Do 6dπ and 6hσ cross in AlHe¹⁴⁺?

An electron in ℝ³ has H = −½Δ − 13/r_A − 2/r_B in atomic units, with A and B fixed R apart. In ξ = (r_A+r_B)/R and η = (r_B−r_A)/R, the level 6dπ has axial angular momentum m = 1, 3 nodes in ξ and one node in η, and 6hσ has m = 0, no node in ξ and 5 nodes in η (the names are those of the united atom). Are their energies E(R) ever equal?

Bounds are rounded outwards (lower ones down, upper ones up). The column "apart by at least" and the percentage come from the printed bounds.

6dπ starts from charge 15's 6d as −25/8 − 0.2579R². 5pπ and 6dπ never cross, so at large R they end at −169/50 (n = 5 on A) and −169/72 (n = 6 on A), 6dπ with parabolic numbers n₁ = 3, n₂ = 1. There it is about −169/72 − 2/R + 36/(13R²).
6hσ starts from charge 15's 6h as −25/8 − 0.04209R². The levels 1sσ, 2pσ, … differ only in η nodes and never cross. At large R the first 5 go to A's n = 1 to 5, so 6hσ ends at −169/72 on A, with n = 6 and parabolic numbers n₁ = 0, n₂ = 5. There it is about −169/72 − 2/R − 90/(13R²).
These series put 6dπ lower at small R and 6hσ lower at large R.

With E = −2p²/R², 2r_Ar_B(H−E) is the sum of X = −∂(ξ²−1)∂ + m²/(ξ²−1) + p²(ξ²−1) − 15Rξ on ξ > 1 and Y = −∂(1−η²)∂ + m²/(1−η²) + p²(1−η²) − 11Rη on |η| < 1. 6dπ pairs X's fourth eigenvalue α with Y's second β, and 6hσ the lowest with the sixth. As α + β grows with p and vanishes at the level, a level is above a trial energy exactly when its α + β > 0 there. On Laguerre and Legendre series, X and Y are diagonal plus a sum of squares. Dropping the squares beyond a cut gives exact floors under α and β, and zeroing the coefficients beyond it gives ceilings.
At R = 0.3 and p = 0.3754, 6dπ has α ≤ −6.195 and β ≤ 6.184, so α + β ≤ −0.011; 6hσ has α ≥ −30.09 and β ≥ 30.11, so α + β ≥ 0.02. So 6dπ < −2(0.3754/0.3)² < 6hσ.
At R = 0.5 and p = 0.625, 6dπ has α ≥ −6.38 and β ≥ 6.41, so α + β ≥ 0.03; 6hσ has α ≤ −30.43 and β ≤ 30.33, so α + β ≤ −0.1. So 6hσ < −2(0.625/0.5)² < 6dπ.
Hence they cross between 0.3 and 0.5. At 0.5, cuts at N Laguerre and L Legendre terms give:
N | L | 6hσ | 6dπ | apart by at least | time
6 | 7 | [−3.17, −3.13] | [−4.50, −3.11] | overlap | 6 ms
7 | 7 | [−3.17, −3.13] | [−4.17, −3.11] | overlap | 6 ms
8 | 7 | [−3.17, −3.13] | [−3.87, −3.11] | overlap | 7 ms
10 | 7 | [−3.17, −3.13] | [−3.40, −3.11] | overlap | 8 ms
12 | 7 | [−3.162, −3.133] | [−3.120, −3.119] | 0.013 | 9 ms
12 | 9 | [−3.1357, −3.1356] | [−3.1191, −3.1190] | 0.0165 | 8 ms

Bisecting [0.3, 0.5], with cuts that enclose each level to 1/30 of their difference before rounding:
R | 6dπ | 6hσ | lower | N, L (each the larger of the two levels')
0.4 | [−3.1300, −3.1299] | [−3.1319, −3.1318] | 6hσ | 14, 9
0.35 | [−3.1330, −3.1329] | [−3.1302, −3.1301] | 6dπ | 16, 9
0.38 | [−3.13139, −3.13138] | [−3.13114, −3.13113] | 6dπ | 15, 9
0.39 | [−3.13073, −3.13072] | [−3.13147, −3.13146] | 6hσ | 15, 9
0.385 | [−3.13107, −3.13106] | [−3.13130, −3.13129] | 6hσ | 15, 9
0.382 | [−3.131260, −3.131259] | [−3.131200, −3.131197] | 6dπ | 15, 9
0.384 | [−3.13113, −3.13112] | [−3.13127, −3.13126] | 6hσ | 15, 9
0.383 | [−3.131195, −3.131194] | [−3.131231, −3.131230] | 6hσ | 15, 10
A crossing lies in [0.382, 0.383], a range of 0.26%. The product RE falls as R grows, by the virial theorem, so the energy there is between 0.383×(−3.1312)/0.382 ≥ −3.140 and 0.382×(−3.1312)/0.383 ≤ −3.123, using long cuts for 6dπ's floor at 0.383 and its ceiling at 0.382.

There, uncertified, 6dπ has kinetic energy 3.106, ⟨ξ⟩ = 5.72 and ⟨η⟩ = −0.04 in its eigenfunctions of X and Y, and 6hσ has 3.144, 11.5 and −0.04, so the slopes differ by 0.038/0.382 ≈ 0.099.

Since RE falls, on a stretch [x, y] the difference 6dπ − 6hσ is at least (y × 6dπ's floor at y − x × 6hσ's ceiling at x)/y:
on [0.964, 1], (0.964×3.16 − 1×3.03)/1 ≥ 0.0162;
on [0.932, 0.964], (0.932×3.16 − 0.964×3.03)/0.964 ≥ 0.0251;
on [0.903, 0.932], (0.903×3.16 − 0.932×3.04)/0.932 ≥ 0.0216;
on [0.877, 0.903], (0.877×3.15 − 0.903×3.05)/0.903 ≥ 0.00930;
on [0.853, 0.877], (0.853×3.15 − 0.877×3.05)/0.877 ≥ 0.0137;
on [0.831, 0.853], (0.831×3.15 − 0.853×3.06)/0.853 ≥ 0.00875;
on [0.811, 0.831], (0.811×3.153 − 0.831×3.057)/0.831 ≥ 0.0201;
on [0.5, 0.502], (0.5×3.135 − 0.502×3.119)/0.502 ≥ 0.00350.
With 48 more such stretches, not shown, that excludes a crossing from 0.5 to 1.